Deep tunnelling of CF₃ in trifluoromethyl selenocyanate

The CF₃ group of trifluoromethyl selenocyanate (SMILES N#C[Se]C(F)(F)F) turns about its C–Se bond. In cm⁻¹, on 2π-periodic functions,

H = −0.33 d²/dφ² + V, V = 654(1 − cos 3φ)/2 + 7(1 − cos 6φ)/2.

V was fitted to MP2/def2-TZVP energies along a relaxed scan, and F = 0.33 comes from the reduced moment of inertia; the rounded numbers define H.

The ground state, of energy E₀, has period 2π/3. The lowest level whose state gains a phase exp(2πi/3) over that angle lies higher by δ. Bound δ without subtracting two energies. All claims are about this model, not about experiment.

Bounds on E₀, δ and the integrals M and R are rounded outwards (lower ones down, upper ones up), but the tabulated q± and ψ± to the nearest. Ratios, percentages and bounds on δ come from the printed numbers.

Put θ = 3φ, let ψ be the ground state, and write M = ∫ψ² dθ and R = ∫ψ⁻² dθ over one period. Write the other state as fψ, with f(θ + 2π) = exp(2πi/3)f(θ). Then δ = min 2.97∫ψ²|f′|²/∫ψ²|f|². Over any period f changes by √3|f|, so by Cauchy–Schwarz 3|f|² ≤ R∫ψ²|f′|², and δ ≥ 8.91/(MR). Since 4·7 < 654, V rises all the way from θ = 0 to π, and ψ falls. Now try f = 1 + (exp(2πi/3) − 1)t, with t(θ) = R⁻¹∫₀^θ ψ⁻². It has |f|² = 1 − 3t(1 − t), and ψ²t ≤ θ/R up to π, so ∫ψ²|f|² ≥ M − 3π²/R and δ ≤ 8.91/(MR − 3π²).

A rough E₀ is enough. With c = cos θ, exp(7.45c) has local energy 169.1576 − 304.8735c + 157.8424c² ≥ 21.94, which is Barta's lower bound. The state cos^30(θ/2) has ⟨c⟩ = 30/31 and energy 2.97·30²/236 + 654/62 + 7·61/(31·32) ≈ 11.326 + 10.548 + 0.430. So 21.94 ≤ E₀ ≤ 22.31.

Start at the barrier top with ψ = 1, ψ′ = 0, and follow ψ″ = qψ, q = (V − E₀)/2.97, into the well. By Sturm's comparison a larger q makes ψ larger. On 8 steps of 22.5°, use q₊ = (max V − 21.94)/2.97 or q₋ = (min V − 22.31)/2.97, with values of ψ± at each step's end:

θ | V | q₋ | q₊ | ψ₋ | ψ₊
180° to 157.5° | 654.0 to 630.1 | 204.7 | 212.8 | 138 | 154
157.5° to 135° | 630.1 to 561.7 | 181.6 | 204.8 | 28200 | 42800
135° to 112.5° | 561.7 to 458.1 | 146.7 | 181.7 | 3470000 | 8790000
112.5° to 90° | 458.1 to 334.0 | 104.9 | 146.9 | 2.11×10⁸ | 1.08×10⁹
90° to 67.5° | 334.0 to 207.8 | 62.47 | 105.1 | 5.41×10⁹ | 6.62×10¹⁰
67.5° to 45° | 207.8 to 99.3 | 25.91 | 62.59 | 5.07×10¹⁰ | 1.70×10¹²
45° to 22.5° | 99.3 to 25.9 | 1.214 | 26.04 | 1.61×10¹¹ | 1.60×10¹³
22.5° to 0° | 25.9 to 0.0 | −7.512 | 1.339 | held | 5.11×10¹³

The first entries are cosh(14.31π/8) and cosh(14.59π/8). ψ₋ is held constant from the step on which it would turn down, since the true ψ keeps rising. Integrating exactly, M ≤ 2∫ψ₊² ≤ 9.83×10²⁶ and R ≤ 2∫ψ₋⁻² ≤ 0.1399, which already proves δ ≥ 6.47×10⁻²⁶ cm⁻¹. The table refines the steps, and its starred rows use 22.2932 ≤ E₀ ≤ 22.2934, from 21 plane waves and a Schur complement.

steps | M | R | δ | upper/lower | time
8 | [3.01×10²², 9.83×10²⁶] | [0.1370, 0.1399] | [6.47×10⁻²⁶, 2.17×10⁻²¹] | 34000 | 2 ms
20 | [8.76×10²³, 5.57×10²⁵] | [0.13710, 0.13758] | [1.16×10⁻²⁴, 7.42×10⁻²³] | 64 | 3 ms
100 | [4.66×10²⁴, 1.11×10²⁵] | [0.137123, 0.137203] | [5.85×10⁻²⁴, 1.40×10⁻²³] | 2.4 | 7 ms
500 | [6.48×10²⁴, 8.00×10²⁴] | [0.137133, 0.137182] | [8.11×10⁻²⁴, 1.01×10⁻²³] | 1.25 | 40 ms
2500 | [6.92×10²⁴, 7.49×10²⁴] | [0.137136, 0.137179] | [8.67×10⁻²⁴, 9.39×10⁻²⁴] | 1.083 | 200 ms
2500* | [6.93×10²⁴, 7.18×10²⁴] | [0.1371749, 0.1371765] | [9.04×10⁻²⁴, 9.38×10⁻²⁴] | 1.038 | 200 ms
20000* | [7.039×10²⁴, 7.069×10²⁴] | [0.13717559, 0.13717581] | [9.188×10⁻²⁴, 9.228×10⁻²⁴] | 1.0044 | 1.5 s

At 2500 steps the rough E₀ accounts for 53% of ln(upper/lower). In the end E₀ is known to 0.0002 cm⁻¹ and δ to 4.0×10⁻²⁶, or 0.44% of itself; subtraction would need both levels to 28 digits (uncertified, it gives 9.2081×10⁻²⁴). Half a tunnelling period of the CF₃ group in trifluoromethyl selenocyanate is about 1.8×10¹² s. Mathieu's deep-well formula 17.82·√(2/π)·s^(3/4)·exp(−4√s), with s = 654/2.97 ≈ 220.202 and the term 7(1 − cos 6φ)/2 ignored, gives 1.35×10⁻²³, or 1.47 times the lower bound.

Gaps and ratios use the printed bounds unless stated. Intermediate decimals and uncertified values are each rounded from full precision. The final bounds are the row with 20000 steps, and the worked staircase is the first row.